A one-dimensional cluster ABCD with contact forces

The real line holds one particle A of mass 1, one particle B of mass 1, one particle C of mass 1 and one particle D of mass 1. H = Σpᵢ²/2mᵢ + Σgᵢⱼδ(xᵢ − xⱼ) over six pairs (ħ = 1), where g(AB) = −2, g(AC) = −1, g(AD) = −1, g(BC) = 2, g(BD) = −1 and g(CD) = −3. Is ABCD stable, and where is the bottom E of its spectrum?

Decimal bounds, including those on the margin of stability, are rounded outwards (lower ones down, upper ones up). Percentages come from the printed bounds.

A pair of reduced mass μ has the cusp exp(−κ|x|), with κ = −μg: κ(AB) = 2 × 1/2 = 1, κ(AC) = 1 × 1/2 = 1/2, κ(AD) = 1 × 1/2 = 1/2, κ(BC) = −2 × 1/2 = −1, κ(BD) = 1 × 1/2 = 1/2 and κ(CD) = 3 × 1/2 = 3/2. So AB is bound at −½ × 1 × 2 = −1, AC is bound at −½ × 1/2 × 1 = −1/4, AD is bound at −½ × 1/2 × 1 = −1/4, BD is bound at −½ × 1/2 × 1 = −1/4 and CD is bound at −½ × 3/2 × 3 = −9/4.

Hall–Post: the internal kinetic energy is the sum of the pairs' relative ones with weights (mᵢ + mⱼ)/4, and each weight divides that pair's energy. Dropping the BC repulsion leaves E ≥ −1/(1/2) − (1/4)/(1/2) − (1/4)/(1/2) − (1/4)/(1/2) − (9/4)/(1/2) = −8.

Barta: E is at least the least Hψ/ψ of any positive ψ. The product ψ of the six cusps cancels every δ, and decays in each gap at the rate a = Σκ of the pairs spanning it. With vᵢ = −∂ᵢ ln ψ/mᵢ, the twelve orderings up to reflection have
ordering | a | v | Hψ/ψ = −Σ½mv² | probability
ABCD | 2, 1/2, 5/2 | −2, 3/2, −2, 5/2 | −33/4 | 14/335
ABDC | 2, 1/2, 1 | −2, 3/2, −1/2, 1 | −15/4 | 7/67
ACBD | 2, 2, 5/2 | −2, 0, −1/2, 5/2 | −21/4 | 7/670
ACDB | 2, 2, 1/2 | −2, 0, 3/2, 1/2 | −13/4 | 7/134
ADBC | 2, 7/2, 1 | −2, −3/2, 5/2, 1 | −27/4 | 1/67
ADCB | 2, 7/2, 1/2 | −2, −3/2, 3, 1/2 | −31/4 | 2/67
BACD | 1/2, 1/2, 5/2 | −1/2, 0, −2, 5/2 | −21/4 | 56/335
BADC | 1/2, 1/2, 1 | −1/2, 0, −1/2, 1 | −3/4 | 28/67
BCAD | 1/2, 7/2, 5/2 | −1/2, −3, 1, 5/2 | −33/4 | 8/335
BDAC | 1/2, 2, 1 | −1/2, −3/2, 1, 1 | −9/4 | 7/67
CABD | 1, 2, 5/2 | −1, −1, −1/2, 5/2 | −17/4 | 7/335
CBAD | 1, 7/2, 5/2 | −1, −5/2, 1, 5/2 | −29/4 | 4/335
The least value, in ABCD and BCAD, proves E ≥ −33/4 = −8.2500. The probabilities go as 1/Πa, and averaging gives E ≤ −4143/1340 ≤ −3.0917.

The v need not be a gradient. Squaring ∂ᵢ + mᵢvᵢ proves E ≥ −max Σ½mv² whenever the separation speeds of two neighbours, before and after their exchange, add up to at least −2g: 4 for AB, 2 for AC, 2 for AD, −4 for BC, 2 for BD and 6 for CD. The optimum rounds to this, with v reversed and negated in mirror images.
ordering | v | Σ½mv²
ABCD | −1.42, 1.12, −1.47, 1.76 | 4.26465
ABDC | −1.88, 0.55, −0.72, 2.05 | 4.2789
ACBD | −1.66, 0.45, −0.96, 2.16 | 4.27265
ACDB | −1.83, −0.9, 1.93, 0.81 | 4.26995
ADBC | −1.54, −1.03, 2.24, 0.32 | 4.27625
ADCB | −1.59, −0.89, 2.28, 0.2 | 4.2793
BACD | −1.52, −0.06, −0.8, 2.37 | 4.28545
BADC | −1.69, −0.12, −0.51, 2.32 | 4.2565
BCAD | −0.13, −2.22, 0.52, 1.82 | 4.26405
BDAC | −1.3, −1.51, 0.88, 1.95 | 4.2735
CABD | −1.18, −1.29, 0.13, 2.34 | 4.2745
CBAD | −0.23, −2.14, 0.44, 1.93 | 4.2755
In ABCD, for instance, AB has 2.54 + 1.46 = 4 with BACD, BC has −2.59 − 1.41 = −4 with ACBD and CD has 3.23 + 2.77 = 6 with ABDC. Hence E ≥ −4.28545.

For an upper bound, let the rate in a gap depend freely on the two groups that it separates: a = 1.9 for A–BCD, 1 for B–ACD, 1.7 for C–ABD, 2.3 for D–ABC, 1.1 for AB–CD, 2.5 for AC–BD and 3.2 for AD–BC.
ordering | probability | v | Σ½mv² | contacts Σga
ABCD | 0.0820 | −1.9, 0.8, −1.2, 2.3 | 5.490 | −3.8 + 2.2 − 6.9 = −8.5
ABDC | 0.1110 | −1.9, 0.8, −0.6, 1.7 | 3.750 | −3.8 − 1.1 − 5.1 = −10
ACBD | 0.0361 | −1.9, −0.6, 0.2, 2.3 | 4.650 | −1.9 + 5 − 2.3 = 0.8
ACDB | 0.0830 | −1.9, −0.6, 1.5, 1 | 3.610 | −1.9 − 7.5 − 1 = −10.4
ADBC | 0.0381 | −1.9, −1.3, 1.5, 1.7 | 5.220 | −1.9 − 3.2 + 3.4 = −1.7
ADCB | 0.0649 | −1.9, −1.3, 2.2, 1 | 5.570 | −1.9 − 9.6 + 2 = −9.5
BACD | 0.1558 | −1, −0.1, −1.2, 2.3 | 3.870 | −2 − 1.1 − 6.9 = −10
BADC | 0.2109 | −1, −0.1, −0.6, 1.7 | 2.130 | −2 − 1.1 − 5.1 = −8.2
BCAD | 0.0536 | −1, −2.2, 0.9, 2.3 | 5.970 | 2 − 3.2 − 2.3 = −3.5
BDAC | 0.0928 | −1, −1.5, 0.8, 1.7 | 3.390 | −1 − 2.5 − 1.7 = −5.2
CABD | 0.0403 | −1.7, −0.8, 0.2, 2.3 | 4.430 | −1.7 − 5 − 2.3 = −9
CBAD | 0.0315 | −1.7, −1.5, 0.9, 2.3 | 5.620 | 3.4 − 6.4 − 2.3 = −5.3
The unrounded entries give E ≤ −3.8730, and sums of 3, 8 and 24 such functions give −3.9322, −3.9865 and −3.9968 (0.91 s).

Against E ≤ −3.9968, relative gaps are 100% for Hall–Post, 106% for Barta and 6.9% for the unrounded v, whose bound is −4.2721 (20 ms). Dropping the BC repulsion lowers that to −5.140. Uncertified, the optimum's multipliers (and the trial state) give probability 0.123 (0.173) to BADC, 0.121 (0.150) to BACD and 0.111 (0.116) to ABDC, the trial state's three likeliest orderings, while ⟨δ⟩ is 1.00 (0.96) for AB, 0.79 (0.78) for AC, 0.92 (0.87) for AD, 0.13 (0.35) for BC, 0.64 (0.62) for BD and 1.49 (1.50) for CD.

The same bound on the fragments gives thresholds of −13/4 for AB + CD, at least −3.2198 for B + ACD, at least −2.2861 for A + BCD, at least −1.8832 for C + ABD, at least −1.1177 for D + ABC, −1/2 for AC + BD and −1/4 for AD + BC. So ABCD is stable, by at least 0.7468 and at most 1.0221, against AB + CD.